Temple's bound with a proved gap for a 12-site piece of the triangular lattice in the Hubbard model

The sites, with one orbital each, lie on a triangular grid:

   1   2           3
 4   5   6   7   8   9
  10  11          12

The 19 nearest-neighbour bonds are 1–2, 4–5–6–7–8–9, 10–11, 1–4, 1–5, 2–5, 2–6, 3–8, 3–9, 4–10, 5–10, 5–11, 6–11, 8–12 and 9–12. The Hamiltonian is H = −t Σ hᵢⱼ + U Σ nᵢ↑nᵢ↓, where hᵢⱼ = Σσ (c†ᵢσ cⱼσ + h.c.) hops along a bond. Here t = −1 and U = 3, so energies are in units of |t|.

With three electrons and total spin 1/2, this finite lattice model has 572 multiplets, with energies E₀ ≤ E₁ ≤ …. We bound E₀ from both sides, using only products of the Hamiltonian with vectors.

Bounds are rounded outwards: lower ones (including Temple's ρ) down, and upper ones (the mean energies) up. Differences and percentages come from the printed numbers.

Temple's inequality says that a state with mean energy m and variance σ² gives E₀ ≥ m − σ²/(ρ − m), provided that m < ρ ≤ E₁. It follows from ⟨(H − E₀)(H − ρ)⟩ ≥ 0. A Ritz value for E₁ is an upper bound, so it can't serve as ρ. But the repulsion is positive, so no level Eⱼ falls as U grows, and at U = 0 all are known. The one-electron levels are −2.1862, −1.7797, −1.6248, −1.3461, −1 (twice), 0, 0.2543, 1, 1.3025, 2.6964 and 3.6837. Listing their occupations from the lowest up, the free doublets begin:

level | occupations | energy
E₀ | 21 | −6.1521
E₁ | 201 | −5.9972
E₂ | 12 | −5.7456
E₃ | 2001 | −5.7185
E₄–E₅ | 111 | −5.5907

The free E₁ gives ρ = −5.998, but at U = 3 the best trial state has m = −5.810371, which is above it. So start from E₂ ≥ −5.746 and raise U in steps, with the start and the steps planned from the numerical low spectrum up to the final U. Eⱼ ≥ x means that at most j levels lie below x, so finding i of them in a window under x leaves at most j − i below the window, there and at all larger U. Residuals verify each value to 10⁻⁴ (<0.01 s in all, without the planning).

U | known | eigenvalues found below that | conclusion
2.3 | E₂ ≥ −5.746 | −5.7512 | E₁ ≥ −5.752

So ρ = −5.752 is valid at U = 3. The trial states are Lanczos vectors grown from the free ground doublet, which has Σ⟨nᵢ↑nᵢ↓⟩ = 2×0.0117 + 2×0.0197 + 2×0.0017 + 0.0113 + 0.0023 + 0.0760 + 0.0308 + 0.0249 + 0.000003 ≈ 0.2115, and so m ≈ −6.1521 + 3×0.2115. The tridiagonal matrix begins with −5.52, 1.41, 0.43, 1.93, 0.66 on its diagonal and 1.23, 2.81, 3.59, 2.98 beside it. Lehmann's bound is Temple's for the vector of the same Krylov space that makes it highest. Widths are shares of the 0.293 that m gains in all.

Lanczos steps | m ≥ E₀ | σ² | ρ − m | Temple | width | Lehmann | width
0 | −5.517 | 1.50 | −0.235 | no bound | – | no bound | –
1 | −5.728 | 0.226 | −0.024 | no bound | – | no bound | –
2 | −5.7717 | 0.108 | 0.0197 | −11.3 | 1887% | −10.1 | 1477%
3 | −5.7921 | 0.0340 | 0.0401 | −6.64 | 289% | −6.40 | 207%
4 | −5.799 | 0.0186 | 0.047 | −6.20 | 137% | −6.03 | 79%
6 | −5.8059 | 0.00725 | 0.0539 | −5.95 | 49% | −5.865 | 20%
8 | −5.808 | 0.00326 | 0.056 | −5.867 | 20% | −5.828 | 6.8%
10 | −5.8091 | 0.00122 | 0.0571 | −5.831 | 7.5% | −5.8169 | 2.7%
12 | −5.80952 | 0.000523 | 0.05752 | −5.8187 | 3.1% | −5.8127 | 1.1%
15 | −5.8098 | 0.000359 | 0.0578 | −5.8161 | 2.2% | −5.8111 | 0.44%
20 | −5.81027 | 0.000230 | 0.05827 | −5.8143 | 1.4% | −5.81064 | 0.13%
25 | −5.810371 | 0.0000136 | 0.058371 | −5.81061 | 0.082% | −5.810443 | 0.025%

Taking E₀ ≈ −5.810371, after six steps the upper bound is off by 0.0045 and Temple's by 0.14. The inequality allows the admixed states to sit at ρ, 0.0584 above E₀, while their typical excitation energy σ²/(m − E₀) is 0.00725/0.0045 ≈ 1.6. The numerical E₁ ≈ −5.718 in place of ρ would narrow Temple's last bracket by a factor of 1.58. Temple's last bound is −5.81061, and Lehmann's best gives −5.810443 ≤ E₀ ≤ −5.810371. This doublet is nondegenerate, with the next at least 0.058371 higher.